The curvature of the energy in N for the spin-1 XXZ model on an open chain of three sites

The bonds ⟨ij⟩ are 1–2, 2–3. H = Σ J [SᵢˣSⱼˣ + SᵢʸSⱼʸ + Δ SᵢᶻSⱼᶻ], in the sector whose total Sᶻ is N below its maximum. With E(N) the lowest eigenvalue, is G = E(N + 1) + E(N − 1) − 2E(N) positive?
  N = 3; J = 2; Δ = −2

Bounds are rounded outwards (lower ones down, upper ones up). Percentages come from the rounded numbers as printed.

Take N = 2. Turn site 2 by π about z, which reverses the sign of the transverse terms (Marshall). Label each site by its number m of steps down from Sᶻ = 1, and write each coefficient as ψ times the root of the product of the binomial coefficients C(2, m). No off-diagonal element is positive, so by Perron–Frobenius some ground state is nonnegative and has every symmetry. Up to the site permutation (1 3), the amplitudes (with their weights) are ψ₁ on 200 (2), ψ₂ on 110 (8), ψ₃ on 101 (4), ψ₄ on 020 (1). The weight w counts the configurations that share an amplitude, times that product. H is symmetric for the squared norm Σ wψ², and ⟨H⟩ = Σ wψ(Hψ)/Σ wψ². On the amplitudes, H acts as
  (Hψ)₁ = −4ψ₂
  (Hψ)₂ = −ψ₁ − 2ψ₃ − ψ₄
  (Hψ)₃ = −4ψ₂
  (Hψ)₄ = −8ψ₂ + 8ψ₄
For any positive ψ, the lowest level is a weighted average of the entry-by-entry ratios Hψ/ψ, as the overlap of ψ with that nonnegative ground state shows. So the least ratio is a lower bound (Barta), while ⟨H⟩ is an upper bound. ψ = (23, 22, 23, 15) gives Hψ = (−88, −84, −88, −56), with ratios of about −3.83, −3.82, −3.83, −3.73. The least gives E(2) ≥ −88/23 ≥ −3.8261, and ⟨H⟩ = (−4048 − 14784 − 8096 − 840)/(1058 + 3872 + 2116 + 225) ≤ −3.8190.

Take N = 3. The amplitudes (with their weights) are ψ₁ on 210 (4), ψ₂ on 201 (4), ψ₃ on 120 (4), ψ₄ on 111 (8). Now
  (Hψ)₁ = −2ψ₂ − 2ψ₃
  (Hψ)₂ = −2ψ₁ + 4ψ₂ − 4ψ₄
  (Hψ)₃ = −2ψ₁ + 4ψ₃ − 4ψ₄
  (Hψ)₄ = −2ψ₂ − 2ψ₃
ψ = (17, 14, 14, 17) gives Hψ = (−56, −46, −46, −56), with ratios of about −3.29, −3.29, −3.29, −3.29. The least gives E(3) ≥ −56/17 ≥ −3.2942, and ⟨H⟩ = (−3808 − 2576 − 2576 − 7616)/(1156 + 784 + 784 + 2312) = −4144/1259 ≤ −3.2915.

Take N = 4. The amplitudes (with their weights) are ψ₁ on 220 (2), ψ₂ on 211 (8), ψ₃ on 202 (1), ψ₄ on 121 (4). Now
  (Hψ)₁ = −4ψ₂
  (Hψ)₂ = −ψ₁ − ψ₃ − 2ψ₄
  (Hψ)₃ = −8ψ₂ + 8ψ₃
  (Hψ)₄ = −4ψ₂
ψ = (23, 22, 15, 23) gives Hψ = (−88, −84, −56, −88), with ratios of about −3.83, −3.82, −3.73, −3.83. The least gives E(4) ≥ −88/23 ≥ −3.8261, and ⟨H⟩ = (−4048 − 14784 − 840 − 8096)/(1058 + 3872 + 225 + 2116) ≤ −3.8190.

Hence G ≥ −3.8261 − 3.8261 − 2·(−3.2915) = −1.0692 and G ≤ −3.819 − 3.819 − 2·(−3.2942) = −1.0496, a range of 1.9% of the uncertified numerical value −1.055. So G < 0, and N = 3 minimizes E − μN at no chemical potential μ.